The quadrupole moment Θ_zz of XeO₃ from density matrices under an energy cap

XeO₃ has three equal bonds from Xe, spaced evenly about the z axis at the polar angle ∠OXez, one of them in the yz plane. It has Xe–O = 1.77 Å and ∠OXez = 68°. Ĥ is the Coulomb Hamiltonian of 8 electrons (42 more are frozen) in 7 orbitals: 8e⁴ 1a₂² 8a₁² of Hartree–Fock (RHF) in def2-TZVP (whose core potential replaces a further 28 electrons, not counted in the labels), and the span of their 3 most occupied MP2 natural virtuals. Its rounded integrals define a finite-basis problem, not the continuum one. Energies are in mEh, with totals counted from E(RHF) = −552.472 Eh. The Fock levels are 8e −526, 1a₂ −522, 8a₁ −485, 9a₁ 228 and 9e 255. Percentages are uncertified weights of vectors in excitations i → a of the RHF determinant (only the largest are listed).

ψ is the lowest of 254 ¹A′ states (in Cs), and A is the quadrupole moment Θ_zz, ½Σq(3z² − r²) over all charges q, about the centre of nuclear charge (in ea₀²). Operators are projected on these states. Enclose ⟨A⟩ in ψ by semidefinite programs over the 353 elements of the one- and two-electron density matrices, given the electron number N, the spin S and an upper bound U on the energy. Bounds are rounded outwards. Widths are taken from the printed bounds; other table entries, intermediate steps and diagnostics use unrounded values.

The one-electron matrix of A has the rounded eigenvalues 0.99, 2.24, 2.67 (×2), 4.39, 4.47 (×2), and the nuclei and frozen electrons add −23.41. Filling the unrounded ones from either end with 4 pairs gives A₋ = −6.3 ≤ A ≤ A₊ = 8.6. Shell by shell, RHF gives −23.407 (nuclei and frozen electrons) + 4×4.464 (8e) + 2×4.393 (1a₂) + 2×1.181 (8a₁) ≈ 5.60. Every state has ⟨O†O⟩ ≥ 0 for O ~ aa (D), a†a† (Q) and a†a (G), and ⟨O†O + OO†⟩ ≥ 0 for aaa (T1) and a†aa (T2). For O ~ a†a that keep its spin and spatial symmetry, the eigenstate ψ also obeys 9 Brillouin equations ⟨[Ĥ, O]⟩ = 0 (B) and, being the lowest, stability, ⟨[O†, [Ĥ, O]]⟩ ≥ 0 (St). So ⟨A⟩ lies between the extremes of A over all density matrices that pass these tests and have ⟨Ĥ⟩ ≤ U; no gap is needed. With U = −56.56, from full CI, verified dual solutions give these intervals, whose widths are in units of 0.0845, the distance from RHF's 5.5954 to the uncertified true 5.5109:
conditions | largest block | seconds | energy ≥ | ⟨A⟩ | width
D and occupations ≤ 2 | 16 | 0.24 | −2458 | [−3.5, 8.6] | 140
DQ | 16 | 0.35 | −364 | [−0.3, 6.9] | 85
DQG | 25 | 1.1 | −60.3 | [5.33, 5.66] | 3.9
DQG + B | 25 | 1.1 | −60.3 | [5.38, 5.59] | 2.5
DQG + T1 + T2 | 172 | 29 | −56.77 | [5.472, 5.547] | 0.89
DQG + T1 + T2 + B | 172 | 29 | −56.77 | [5.486, 5.531] | 0.53

B removes 36% of the DQG width. It cannot raise the energy bound, since the relaxed set is closed under orbital rotations. T1 and T2 take the distance from that bound to U from 3.74 to 0.21, for which a square-root law predicts a width of 0.33×√(0.21/3.74) ≈ 0.078; it is 0.075. Keeping occupations between 0 and 2, DQG + B gives [5.35, 5.60] without D, [5.31, 5.64] without Q and [−0.3, 6.5] without G.

On states of this N and S, with the squares O†O sorted by O's spin, the DQG certificates read, with rounded multipliers, A − 5.33 ⪰ 0.0221(U − Ĥ) + squares, whose mean in ψ includes 53% from singlet G, 21% from triplet Q and 12% from triplet G; and 5.66 − A ⪰ 0.0219(U − Ĥ) + squares, whose mean in ψ includes 38% from singlet G, 34% from triplet Q and 14% from triplet G. DQG's extreme one-electron density matrices (uncertified) differ most in:
element | of A | at the minimum | in ψ | at the maximum
8a₁–9a₁ | 0.45 | −0.018 | 0.070 | 0.184
8a₁ | 1.18 | 1.987 | 1.985 | 1.966
8e (one orbital) | 4.46 | 1.953 | 1.970 | 1.974
1a₂ | 4.39 | 1.962 | 1.974 | 1.977
The minimum has |⟨[Ĥ, O]⟩| = 76 for the rotation of 8a₁ into 9a₁, and a violated doublet T2 condition, led by a†(9e) a(9e) a(9a₁). The maximum has |⟨[Ĥ, O]⟩| = 93 for the rotation of 8a₁ into 9a₁, and a violated doublet T2 condition, led by a†(8a₁) a(8e) a(9a₁).

Looser caps give these intervals, beside the extremes over genuine states under the same cap:
cap U | all ¹A′ states (uncertified) | DQG | DQG + B | DQG + B + St
none | – | [−6.3, 8.6] | [−6.3, 8.6] | [−2.7, 8.6]
0 (RHF) | [4.8, 6.2] | [4.7, 6.2] | [4.85, 5.85] | [4.85, 5.85]
−54.6 (CISD) | [5.40, 5.62] | [5.29, 5.70] | [5.35, 5.61] | [5.35, 5.61]
−56.56 (full CI) | [5.504, 5.518] | [5.33, 5.66] | [5.38, 5.59] | [5.38, 5.59]

Under the RHF cap, DQG + B gives a narrower interval than perfect knowledge of which density matrices belong to states would. With no cap, B and St leave 76% of DQG's interval, and B alone 100%. The RHF value, 5.5954, is first excluded by DQG + B, and DQG + T1 + T2 + B proves that correlation in this space lowers ⟨A⟩ by 0.064 to 0.110 ea₀². ⟨A⟩ is positive, as DQG is the first to prove.